Bottom of the lowest band, from local energies, in a base-centred orthorhombic lattice with space group Cmmm

A particle in the infinite continuum has H = −∇² + V, where

V = 1.5 C₁ − 3 C₂
C₁ = cos z
C₂ = cos x cos y cos z

The coordinates are the phases bᵢ·r of the conventional cell's reciprocal basis, so ∇² = ∂x² + 1.5∂y² + 2∂z², with energies in units of ħ²b₁²/2m. Reciprocal vectors G = (h, j, l) have integer entries with h + j even, and |G|² = h² + 1.5j² + 2l². Bound the least energy E₀, which is measured from V's mean.

Bounds are rounded outwards (lower ones down, upper ones up). Percentages come from the printed numbers.

Term by term, V ≥ v = −(1.5×1 + 3×1) = −4.5. To improve on E₀ ≥ −4.5, write H = (∇ + ∇S)†·(∇ + ∇S) + ε, with S real and periodic. Here ε = V + ∇²S − |∇S|² is the local energy of exp(−S). The first term is nonnegative and annihilates exp(−S), so min ε ≤ E₀ ≤ max ε (Barta).

Build S from C₁ and C₂. Each symmetrized wave C below has −∇²C = tC, so its coefficient in ∇Cᵢ·∇Cⱼ is that in CᵢCⱼ times (tᵢ + tⱼ − t)/2.

wave | t | size at most
C₁ | 2 | 1
C₂ | 4.5 | 1
C₃ = cos x cos y | 2.5 | 1
C₄ = cos 2x | 4 | 1
C₅ = cos 2y | 6 | 1
C₆ = cos 2z | 8 | 1
C₇ = cos 2x cos 2y | 10 | 1
C₈ = cos x cos y cos 2z | 10.5 | 1
C₉ = cos 2x cos 2z | 12 | 1
C₁₀ = cos 2y cos 2z | 14 | 1
C₁₁ = cos 2x cos 2y cos 2z | 18 | 1

C₁² = 1/2 + (1/2) C₆, so |∇C₁|² = 1 − C₆
C₁C₂ = (1/2) C₃ + (1/2) C₈, so ∇C₁·∇C₂ = C₃ − C₈
C₂² = 1/8 + (1/8) C₄ + (1/8) C₅ + (1/8) C₆ + (1/8) C₇ + (1/8) C₉ + (1/8) C₁₀ + (1/8) C₁₁, so |∇C₂|² = 9/16 + (5/16) C₄ + (3/16) C₅ + (1/16) C₆ − (1/16) C₇ − (3/16) C₉ − (5/16) C₁₀ − (9/16) C₁₁

For S = s₁C₁ + s₂C₂, ε has mean −s₁² − 0.5625 s₂², and its terms include C₁ times 1.5 − 2 s₁ and C₂ times −3 − 4.5 s₂.

The coefficients 0.75 and −2/3 would make ∇²S cancel V. Tuned for a term-by-term estimate, S = −0.66 C₂ gives
ε = −0.245025 + 1.5 C₁ − 0.03 C₂ − 0.136125 C₄ − 0.081675 C₅ − 0.027225 C₆ + 0.027225 C₇ + 0.081675 C₉ + 0.136125 C₁₀ + 0.245025 C₁₁.
The waves add up to at most 2.2651 in size, so E₀ ≥ −2.511.

Tuned for the true minimum, S = 0.21 C₁ − 0.6 C₂ gives
ε = −0.2466 + 1.08 C₁ − 0.3 C₂ + 0.252 C₃ − 0.1125 C₄ − 0.0675 C₅ + 0.0216 C₆ + 0.0225 C₇ − 0.252 C₈ + 0.0675 C₉ + 0.1125 C₁₀ + 0.2025 C₁₁.
At (0, π/2, π), ε ≈ −1.620, and subdivision proves −1.676 ≤ ε ≤ 1.39 everywhere.

Since min ε is concave in S, it can be maximized numerically, and then proved by subdivision. The listed waves join S in order of their terms' sizes in the last ε above. The shortfall is measured from the upper end of −0.84377 ≤ E₀ ≤ −0.84376, which Ritz's method and a Schur complement give in 737 fully symmetric functions (the ground state is positive, so it has that symmetry).

waves in S | rounded coefficients of C₁, C₂ | E₀ ≥ | relative shortfall | time
C₁ and C₂ | 0.21, −0.59 | −1.671 | 98% | 45 ms
+ C₃, C₈ | 0.59, −0.47 | −1.199 | 42% | 0.2 s
+ C₄, C₁₀, C₁₁ | 0.59, −0.52 | −1.108 | 31% | 0.5 s
+ C₅, C₆, C₇, C₉ | 0.57, −0.53 | −0.998 | 18% | 2.8 s
+ 11 more from the previous row's ε | 0.69, −0.54 | −0.884 | 4.8% | 0.9 s
+ 22 more from the previous row's ε | 0.73, −0.57 | −0.8530 | 1.1% | 2.1 s

Add one wave to C₁ and C₂ and optimize again, for six of the nine others. C₃ with a rounded coefficient of 0.30 gives E₀ ≥ −1.328 (removing 41% of the shortfall), C₄ with −0.070 gives −1.590 (9.8%), C₅ with −0.052 gives −1.640 (3.7%), C₈ with −0.052 gives −1.495 (21%), C₁₀ with 0.023 gives −1.585 (10%) and C₁₁ with 0.024 gives −1.430 (29%).

Second-order perturbation theory gives −1.5²×(1/2)/2 − 3²×(1/8)/4.5 ≈ −0.8125, which is provably too high, by about 3.7% of |E₀|.